Five electrons on a sphere

Five electrons move on a continuous sphere of radius R = 0.5 bohr. In units of R and ħ²/mR², and with angular momenta l, H = Σ½lᵢ² + ΣV over ten pairs, with V = 0.5/r along the chord r. E is the lowest level of symmetry ²Sᵉ.

Bounds are rounded outwards (lower ones down, upper ones up). Gaps come from the printed numbers.

Shells l = 0, 1, 2, 3, … have energies 0, 1, 3, 6, … This symmetry first occurs in the configuration sp⁴, and has 1, 1, 1, 4, 2, 4, 6, … multiplets at kinetic energies 4, 5, 7, 8, 10, 11, 12, … So r ≤ 2 gives E ≥ 4 + 10 × 0.25 = 6.5.

In Legendre polynomials 1/r = ΣPₖ and r = 4/3 − (4/5)P₁ − (4/21)P₂ − … By exchange symmetry and angular momentum J, that state and the first of some other symmetries have these numbers of pairs.
pair | J | ⟨1/r⟩ = ⟨P₀⟩ + ⟨P₁⟩ + … | ⟨r⟩ | ²Sᵉ | ⁴Pᵉ | ²Pᵉ | ²Dᵉ
sp, antisymmetric | 1 | 1 − 1/3 = 2/3 | 8/5 | 3 | 7/2 | 2 | 3
sp, symmetric | 1 | 1 + 1/3 = 4/3 | 16/15 | 1 | 1/2 | 2 | 1
p², antisymmetric | 1 | 1 + 0 − 1/5 = 4/5 | 48/35 | 3 | 4 | 4 | 3
p², symmetric | 0 | 1 + 0 + 2/5 = 7/5 | 44/35 | 4/3 | 1/3 | 1/3 | 1/3
p², symmetric | 2 | 1 + 0 + 1/25 = 26/25 | 232/175 | 5/3 | 5/3 | 5/3 | 8/3
For ²Sᵉ, first order is 4 + 0.5 × (2.0000 + 1.3333 + 2.4000 + 1.8667 + 1.7333), so E ≤ 8.667. Bazley's V ≥ Π(ΠV⁻¹Π)⁻¹Π, with Π projecting on this configuration, puts 1/⟨r⟩ for ⟨1/r⟩, giving 4 + 0.5 × (1.8750 + 0.9375 + 2.1875 + 1.0606 + 1.2572) ≈ 7.659, but the untouched levels start at 5, so only that much is proved.

Projecting V + c on all products under a kinetic cut leaves the others above cut − 10c. For example 1/(V + 1) ≈ 0.701 − 0.159P₁ − 0.102P₂ − 0.0707P₃ − … Against Rayleigh–Ritz there, relative to the Coulomb shift 4.51:
cut | multiplets | c | lower | upper | gap | time
8 | 3 | 0 | 7.914 | 8.612 | 15% | 60 ms
12 | 13 | 0.3 | 8.200 | 8.542 | 7.6% | 0.25 s
16 | 34 | 0.7 | 8.311 | 8.511 | 4.4% | 1.1 s
19 | 71 | 1 | 8.326 | 8.510 | 4.1% | 6.6 s (with set-up for all rows)
At the last cut c = 0 would give 8.254. Altogether 8.326 ≤ E ≤ 8.510. In the trial state's main configurations, the projected (and trial) state has weight 0.958 (0.938) in sp⁴, 0.030 (0.042) in s²p²d, 0.010 (0.015) in sp²d², 0.001 (0.002) in p³df and 0.001 (0.001) in sp²f², and its pairs average P₁ ≈ −0.100 (−0.105), P₂ ≈ −0.005 (−0.009) and P₃ ≈ −0.007 (−0.011).

The same method encloses those other symmetries' lowest levels.
symmetry | first in | first order | lowest level | against E
⁴Pᵉ | sp⁴ | 4 + 0.5 × (2.3333 + 0.6667 + 3.2000 + 0.4667 + 1.7333) ≈ 8.200 | [7.994, 8.089] | 0.237 to 0.516 below
²Pᵉ | sp⁴ | 4 + 0.5 × (1.3333 + 2.6667 + 3.2000 + 0.4667 + 1.7333) ≈ 8.700 | [8.34, 8.52] | order undecided
²Dᵉ | sp⁴ | 4 + 0.5 × (2.0000 + 1.3333 + 2.4000 + 0.4667 + 2.7733) ≈ 8.487 | [8.17, 8.32] | 0.006 to 0.340 below